Ising diamond chain, with J₁, J₂, J₃, J₄, J₅, J₆ and h

Each cell of an infinite diamond chain has spins a, b and c, each ±1. A prime marks a spin of the previous cell. The energy is the sum over cells of w = J₁bc + J₂(ab + ac′) + J₃(ac + ab′) + J₄aa′ + J₅(bb′ + cc′) + J₆(bc′ + cb′) − h(a + b + c). Bound the least energy per cell, E₀, over all sequences, for (J₁, J₂, J₃, J₄, J₅, J₆, h) = (1, 1, 2, 2, 1, 1, 2), (2, 1, −1, 1, 2, 1, 5) and (2, 1, 1, 3, −2, 1, 3).

A sequence is a walk v → v′ on 8 states, the last cell, and w(x) is the cost of appending x. For any function u, u(v′) − u(v) telescopes, so E₀ ≥ min [w + u(v′) − u(v)] over all steps. Any cycle's mean cost is an upper bound, and the best u reaches the minimum mean cycle.

For (1, 1, 2, 2, 1, 1, 2), no step is cheaper than appending +++ to −−−, so E₀ ≥ 1 − 2 − 2 − 2 − 6 = −11. Howard's policy iteration chooses one step p from each state, at first the cheapest. It keeps the best cycle, reroutes the states that miss it, and solves u(v) = w − (cycle mean) + u(v′) along p. The next round takes the steps of least w + u(v′). The table gives each round's p, after rerouting, and its u.

v | w(+++) | w(++−) | w(+−+) | w(+−−) | w(−++) | w(−+−) | w(−−+) | w(−−−) | p₁ | u₁ | p₂ | u₂ | p₃ | u₃
+++ | 7 | 1 | 3 | 1 | −5 | −3 | −5 | 1 | −++ | 2 | −−+ | −2 | −−+ | 0
++− | 1 | −1 | 1 | 3 | −7 | −1 | −3 | 7 | −++ | 0 | −++ | 0 | −++ | 2/5
+−+ | −1 | −3 | −1 | 1 | −5 | 1 | −1 | 9 | −++ | 2 | −++ | 2 | −++ | 12/5
+−− | −7 | −5 | −3 | 3 | −7 | 3 | 1 | 15 | +++ | 0 | +++ | −4 | +++ | −6/5
−++ | 3 | −3 | −1 | −3 | −1 | 1 | −1 | 5 | ++− | 2 | ++− | 2 | +−− | 8/5
−+− | −3 | −5 | −3 | −1 | −3 | 3 | 1 | 11 | ++− | 0 | ++− | 0 | ++− | 6/5
−−+ | −5 | −7 | −5 | −3 | −1 | 5 | 3 | 13 | ++− | −2 | ++− | −2 | ++− | −4/5
−−− | −11 | −9 | −7 | −1 | −3 | 7 | 5 | 19 | +++ | −4 | +++ | −8 | +++ | −26/5

Gaps are relative to the full range of the energy per cell, from the minimum to the maximum mean cycle, 124/5.
Round 1: repeating (−++ ++−) gives E₀ ≤ −5. The worst step, +++ → −−+, gives E₀ ≥ −5 − 2 − 2 = −9, a gap of 16%.
Round 2: repeating (−++ ++−) gives E₀ ≤ −5. The worst step, −++ → +−−, gives E₀ ≥ −3 − 4 − 2 = −9, a gap of 16%.
Round 3: repeating (−−+ ++− −++ +−− +++) gives E₀ ≤ −29/5. Take u = u₃. Then no excess Δ = w + u(v′) − u(v) + 29/5 is negative:

v | u | Δ(+++) | Δ(++−) | Δ(+−+) | Δ(+−−) | Δ(−++) | Δ(−+−) | Δ(−−+) | Δ(−−−)
+++ | 0 | 64/5 | 36/5 | 56/5 | 28/5 | 12/5 | 4 | 0 | 8/5
++− | 2/5 | 32/5 | 24/5 | 44/5 | 36/5 | 0 | 28/5 | 8/5 | 36/5
+−+ | 12/5 | 12/5 | 4/5 | 24/5 | 16/5 | 0 | 28/5 | 8/5 | 36/5
+−− | −6/5 | 0 | 12/5 | 32/5 | 44/5 | 8/5 | 56/5 | 36/5 | 84/5
−++ | 8/5 | 36/5 | 8/5 | 28/5 | 0 | 24/5 | 32/5 | 12/5 | 4
−+− | 6/5 | 8/5 | 0 | 4 | 12/5 | 16/5 | 44/5 | 24/5 | 52/5
−−+ | −4/5 | 8/5 | 0 | 4 | 12/5 | 36/5 | 64/5 | 44/5 | 72/5
−−− | −26/5 | 0 | 12/5 | 32/5 | 44/5 | 48/5 | 96/5 | 76/5 | 124/5

Δ vanishes along +−− → +++ → −−+ → ++− → −++ → +−−, which repeats (+++ −−+ ++− −++ +−−), so E₀ = (J₁ + 2J₂ − 6J₃ − 3J₄ − 6J₅ − 2J₆ − 3h)/5 = −29/5. No other cycle ties. A cheapest fault, …(+++ −−+ ++− −++ +−−) −++ +−− (+++ −−+ ++− −++ +−−)…, pays 8/5 on +−− → −++. Now vary h ≥ 0 alone. As E₀ is concave, certificates at the crossings and limits (not shown) prove the whole table.

a ground state | E₀ | range
(+++ −−−) | −5 | 0 ≤ h ≤ 2/3
(+++ −−+ ++− −++ +−−) | (−23 − 3h)/5 | 2/3 ≤ h ≤ 4
(+++ −−+) | −3 − h | 4 ≤ h ≤ 6
(+++ −++) | 3 − 2h | 6 ≤ h ≤ 10
(+++) | 13 − 3h | h ≥ 10

For (2, 1, −1, 1, 2, 1, 5), no step is cheaper than appending +++ to −−−, so E₀ ≥ 2 − 1 − 4 − 2 − 15 = −20.

v | w(+++) | w(++−) | w(+−+) | w(+−−) | w(−++) | w(−+−) | w(−−+) | w(−−−) | p₁ | u₁ | p₂ | u₂
+++ | −6 | −4 | −8 | 2 | 2 | 0 | 4 | 10 | +−+ | 0 | +−+ | 0
++− | −14 | −4 | −12 | 6 | −2 | 4 | 4 | 18 | +++ | −5 | +++ | −14/3
+−+ | −10 | −4 | −4 | 10 | −6 | −4 | 4 | 14 | +++ | −1 | −+− | −4/3
+−− | −18 | −4 | −8 | 14 | −10 | 0 | 4 | 22 | +++ | −9 | +++ | −26/3
−++ | −8 | −6 | −10 | 0 | 4 | 2 | 6 | 12 | +−+ | −2 | +−+ | −2
−+− | −16 | −6 | −14 | 4 | 0 | 6 | 6 | 20 | +++ | −7 | +++ | −20/3
−−+ | −12 | −6 | −6 | 8 | −4 | −2 | 6 | 16 | +++ | −3 | +++ | −8/3
−−− | −20 | −6 | −10 | 12 | −8 | 2 | 6 | 24 | +++ | −11 | +++ | −32/3

Gaps are relative to the full range, 100/3.
Round 1: repeating (+−+ +++) gives E₀ ≤ −9. The worst step, +−+ → −+−, gives E₀ ≥ −4 − 7 + 1 = −10, a gap of 3.0%.
Round 2: repeating (+−+ −+− +++) gives E₀ ≤ −28/3. Take u = u₂. Then no excess Δ = w + u(v′) − u(v) + 28/3 is negative:

v | u | Δ(+++) | Δ(++−) | Δ(+−+) | Δ(+−−) | Δ(−++) | Δ(−+−) | Δ(−−+) | Δ(−−−)
+++ | 0 | 10/3 | 2/3 | 0 | 8/3 | 28/3 | 8/3 | 32/3 | 26/3
++− | −14/3 | 0 | 16/3 | 2/3 | 34/3 | 10 | 34/3 | 46/3 | 64/3
+−+ | −4/3 | 2/3 | 2 | 16/3 | 12 | 8/3 | 0 | 12 | 14
+−− | −26/3 | 0 | 28/3 | 26/3 | 70/3 | 6 | 34/3 | 58/3 | 88/3
−++ | −2 | 10/3 | 2/3 | 0 | 8/3 | 40/3 | 20/3 | 44/3 | 38/3
−+− | −20/3 | 0 | 16/3 | 2/3 | 34/3 | 14 | 46/3 | 58/3 | 76/3
−−+ | −8/3 | 0 | 4/3 | 14/3 | 34/3 | 6 | 10/3 | 46/3 | 52/3
−−− | −32/3 | 0 | 28/3 | 26/3 | 70/3 | 10 | 46/3 | 70/3 | 100/3

Δ vanishes along −+− → +++ → +−+ → −+−, which repeats (+++ +−+ −+−), so E₀ = (6J₃ + 2J₆ − J₁ − 2J₂ − J₄ − 2J₅ − 3h)/3 = −28/3. No other cycle ties. A cheapest fault, …(+++ +−+ −+−) +−+ −+− (+++ +−+ −+−)…, pays 2/3 on −+− → +−+. Now vary h ≥ 0 alone.

a ground state | E₀ | range
(+−+ −+−) | −9 | 0 ≤ h ≤ 14/3
(+++ +−+ −+−) | (−13 − 3h)/3 | 14/3 ≤ h ≤ 16/3
(+++ ++−) | 1 − 2h | 16/3 ≤ h ≤ 8
(+++) | 9 − 3h | h ≥ 8

For (2, 1, 1, 3, −2, 1, 3), no step is cheaper than appending ++− to −+−, so E₀ ≥ −2 − 3 − 4 − 2 − 3 = −14.

v | w(+++) | w(++−) | w(+−+) | w(+−−) | w(−++) | w(−+−) | w(−−+) | w(−−−) | p₁ | u₁ | p₂ | u₂ | p₃ | u₃
+++ | −2 | 0 | 0 | 10 | −10 | −4 | −4 | 10 | −++ | 0 | −+− | 4 | −+− | 4
++− | −2 | −8 | 4 | 6 | −6 | −8 | 4 | 10 | −+− | 2 | −+− | 0 | −+− | 0
+−+ | −2 | 4 | −8 | 6 | −6 | 4 | −8 | 10 | −−+ | 2 | −−+ | 10 | −−+ | 10
+−− | −2 | −4 | −4 | 2 | −2 | 0 | 0 | 10 | ++− | 7 | ++− | 7 | ++− | 7
−++ | −8 | −6 | −6 | 4 | −4 | 2 | 2 | 16 | +++ | 1 | +++ | 7 | ++− | 5
−+− | −8 | −14 | −2 | 0 | 0 | −2 | 10 | 16 | +++ | 1 | ++− | −3 | ++− | −3
−−+ | −8 | −2 | −14 | 0 | 0 | 10 | −2 | 16 | +++ | 1 | +++ | 7 | +++ | 7
−−− | −8 | −10 | −10 | −4 | 4 | 6 | 6 | 16 | +++ | 1 | ++− | 1 | ++− | 1

Gaps are relative to the full range, 27.
Round 1: repeating (−++ +++) gives E₀ ≤ −9. A worst step, −+− → ++−, gives E₀ ≥ −14 + 2 − 1 = −13, a gap of 15%.
Round 2: repeating (−+− ++−) gives E₀ ≤ −11. The worst step, −++ → ++−, gives E₀ ≥ −6 − 7 = −13, a gap of 7.4%.
Round 3: repeating (−+− ++−) gives E₀ ≤ −11. Take u = u₃. Then no excess Δ = w + u(v′) − u(v) + 11 is negative:

v | u | Δ(+++) | Δ(++−) | Δ(+−+) | Δ(+−−) | Δ(−++) | Δ(−+−) | Δ(−−+) | Δ(−−−)
+++ | 4 | 9 | 7 | 17 | 24 | 2 | 0 | 10 | 18
++− | 0 | 13 | 3 | 25 | 24 | 10 | 0 | 22 | 22
+−+ | 10 | 3 | 5 | 3 | 14 | 0 | 2 | 0 | 12
+−− | 7 | 6 | 0 | 10 | 13 | 7 | 1 | 11 | 15
−++ | 5 | 2 | 0 | 10 | 17 | 7 | 5 | 15 | 23
−+− | −3 | 10 | 0 | 22 | 21 | 19 | 9 | 31 | 31
−−+ | 7 | 0 | 2 | 0 | 11 | 9 | 11 | 9 | 21
−−− | 1 | 6 | 0 | 10 | 13 | 19 | 13 | 23 | 27

Δ vanishes along −+− → ++− → −+−, which repeats (++− −+−), so E₀ = 2J₅ − J₁ − J₄ − 2J₆ = −11. The only other such cycle, (+−+ −−+), shares no state with it, so there is no residual entropy. Now vary h ≥ 0 alone.

a ground state | E₀ | range
(++− −+−) | −11 | 0 ≤ h ≤ 4
(+++ −++) | −3 − 2h | 4 ≤ h ≤ 10
(+++) | 7 − 3h | h ≥ 10